Casimir inequalities for a spin-½ Heisenberg strip with four sites, one triangle and one heptagon per cell

Each cell n ∈ ℤ has spins aₙ, bₙ, cₙ and dₙ of length ½ (ħ = 1), and

H = Σₙ [aₙ·bₙ + 2 (aₙ·dₙ + bₙ·aₙ₊₁ + cₙ·bₙ₊₁ + dₙ·cₙ₊₁) + bₙ·dₙ].

Bound the ground-state energy per cell, e, in exact rationals by adding angular momenta.

Bounds and percentage ranges are rounded outwards (lower ends down, upper ends up), but a fraction's decimal after ≈ is rounded to the nearest. The gap and percentages come from the printed bounds.

Averaged over n, let x = ⟨aₙ·bₙ⟩, y = ⟨aₙ·dₙ⟩, z = ⟨bₙ·dₙ⟩, u = ⟨bₙ·aₙ₊₁⟩, v = ⟨cₙ·bₙ₊₁⟩ and w = ⟨dₙ·cₙ₊₁⟩, so that e = x + 2y + z + 2u + 2v + 2w. A block here is two groups of spins, with one coupling inside each and one between them. The pairs in a group of total length A add up to [A(A + 1) − Σs(s + 1)]/2, and groups of lengths A ≥ B have a scalar product in [−B(A + 1), AB]. A block's lowest level is a linear inequality on the means, and a linear program combines these.

Single bonds give x ≥ −3/4, y ≥ −3/4, z ≥ −3/4, u ≥ −3/4, v ≥ −3/4 and w ≥ −3/4, so e ≥ −3/4 − 3/2 − 3/4 − 3/2 − 3/2 − 3/2 = −15/2 = −7.5.

Blocks of three spins:
- (a₁ + b₁ + d₁)² ≥ 3/4 (spin ½ or more) puts its three pairs' sum at or above (3/4 − 3×3/4)/2, so x + y + z ≥ −3/4 (the last optimum had −9/4).
- d₁·(a₁ + c₂) ≥ −½×(1 + 1), so y + w ≥ −1 (was −3/2).
- b₂·(c₁ + a₃) ≥ −½×(1 + 1), so u + v ≥ −1 (was −3/2).
- c₂·(d₁ + b₃) ≥ −½×(1 + 1), so v + w ≥ −1 (was −3/2).
Then e = (x + y + z) + (y + w) + u + (u + v) + (v + w) ≥ −3/4 − 1 − 3/4 − 1 − 1 = −9/2 = −4.5. An optimal point is x = −1/4, y = −1/4, z = −1/4, u = −3/4, v = −1/4, w = −3/4. Such blocks of four, five or six gain nothing in x, y, z, u, v and w alone.

Bring in the uncoupled p = ⟨bₙ·bₙ₊₁⟩ and q = ⟨bₙ·dₙ₊₁⟩, which must cancel in the end:
- With b₁ + b₂ + d₂ of length ½ or 3/2, 3 a₂·(b₁ + b₂ + d₂) + b₁·b₂ + b₁·d₂ + b₂·d₂ is at least −9/4 − 3/4 = −3 or −15/4 + 3/4 = −3, so 3x + 3y + z + 3u + p + q ≥ −3.
- b₂·(c₁ + d₂ + a₃) ≥ −½×(3/2 + 1), so z + u + v ≥ −5/4.
- With b₂ + d₂ of length 0 or 1, −2 b₁·(b₂ + d₂) + b₂·d₂ is at least 0 − 3/4 = −3/4 or −1 + 1/4 = −3/4, so z − 2p − 2q ≥ −3/4.
Then e = (1/3)(3x + 3y + z + 3u + p + q) + (y + w) + (1/2)(z + u + v) + (1/6)(z − 2p − 2q) + (1/2)(u + v) + (v + w) ≥ −1 − 1 − 5/8 − 1/8 − 1/2 − 1 = −17/4 = −4.25. An optimal point is x = 0, y = −1/2, z = −1/4, u = −1/2, v = −1/2, w = −1/2, p = 0, q = 1/4.

Bring in the uncoupled r = ⟨bₙ·cₙ₊₁⟩ and t = ⟨aₙ·cₙ₊₁⟩, which must cancel in the end:
- With a₁ + b₁ + c₂ of length ½ or 3/2, 3 d₁·(a₁ + b₁ + c₂) + a₁·b₁ + a₁·c₂ + b₁·c₂ is at least −9/4 − 3/4 = −3 or −15/4 + 3/4 = −3, so x + 3y + 3z + 3w + r + t ≥ −3.
- With a₁ + b₁ of length 0 or 1, −2 c₂·(a₁ + b₁) + a₁·b₁ is at least 0 − 3/4 = −3/4 or −1 + 1/4 = −3/4, so x − 2r − 2t ≥ −3/4.
Then e = (2/9)(3x + 3y + z + 3u + p + q) + (2/9)(x + 3y + 3z + 3w + r + t) + (1/9)(x − 2r − 2t) + (2/3)(y + w) + (1/9)(z − 2p − 2q) + (4/3)(u + v) + (2/3)(v + w) ≥ −2/3 − 2/3 − 1/12 − 2/3 − 1/12 − 4/3 − 2/3 = −25/6 ≈ −4.1667. An optimal point is x = −1/12, y = −1/4, z = −1/12, u = −3/4, v = −1/4, w = −3/4, p = 1/12, q = 1/4, r = 1/12, t = 1/4.

All two-group blocks of up to six among seven consecutive spins (ordered a₁, b₁, c₁, d₁, a₂, …), with 24 unknowns, stay at −25/6. The uncoupled p, q, r and t were picked with hindsight, by trying subsets of the means in this program's certificate.

From above, take products of blocks in which two groups at full length are coupled to their least total spin. The projection theorem gives the moments, and a bond between blocks has their product. Periods of 1 and 2 cells were searched.
- Single spins, repeated every cell: point a₁, c₁ up and b₁, d₁ down. Then x = −1/4, y = −1/4, z = 1/4, u = −1/4, v = −1/4 and w = −1/4, so e ≤ −2.
- Pairs, repeated every cell: couple b₁ with a₂ to a singlet, so that ⟨b₁·a₂⟩ = −3/4; likewise d₁ with c₂. Then x = 0, y = 0, z = 0, u = −3/4, v = 0 and w = −3/4, so e ≤ −3.
- Up to five spins: nothing lower was found.

Numerically, weighted clusters of 13 spins certify e ≥ −3.845 (0.7 s for the best cluster tried), and a matrix-product state of bond dimension 32 certifies e ≤ −3.563 (3 s). The gap between the rational bounds −25/6 and −3 is 1.17, about 33% of |e| ≈ 3.563. By the numerical bounds, the rational lower bound's own error is 27 to 52% of that gap.

The matrix-product state has x = −0.067, y = −0.336, z = −0.030, u = −0.518, v = −0.347, w = −0.532, p = 0.047, q = 0.165, r = 0.020 and t = 0.169 (uncertified). Its excess over −25/6, which includes its own error, is the sum of each inequality's slack times its multiplier:

inequality | slack | multiplier | product
3x + 3y + z + 3u + p + q ≥ −3 | 0.419 | 2/9 | 0.093
x + 3y + 3z + 3w + r + t ≥ −3 | 0.428 | 2/9 | 0.095
x − 2r − 2t ≥ −3/4 | 0.305 | 1/9 | 0.034
y + w ≥ −1 | 0.132 | 2/3 | 0.088
z − 2p − 2q ≥ −3/4 | 0.296 | 1/9 | 0.033
u + v ≥ −1 | 0.135 | 4/3 | 0.180
v + w ≥ −1 | 0.121 | 2/3 | 0.081

These products, from the rounded means, add up to 0.604.

With coupling J on the y, u, v and w bonds, e = x + Jy + z + Ju + Jv + Jw. Keep to coupled pairs. Other blocks then matter too:
- b₁·(a₁ + d₁) ≥ −½×(1 + 1), so x + z ≥ −1.
- b₁·(a₁ + d₁ + a₂) ≥ −½×(3/2 + 1), so x + z + u ≥ −5/4.

J | optimal x, y, z, u, v, w | e ≥
0 to 1/2 | −3/4, 1/4, −1/4, −1/4, −1/4, −3/4 | −1 − J
1/2 to 4 | −1/4, −1/4, −1/4, −3/4, −1/4, −3/4 | −1/2 − 2J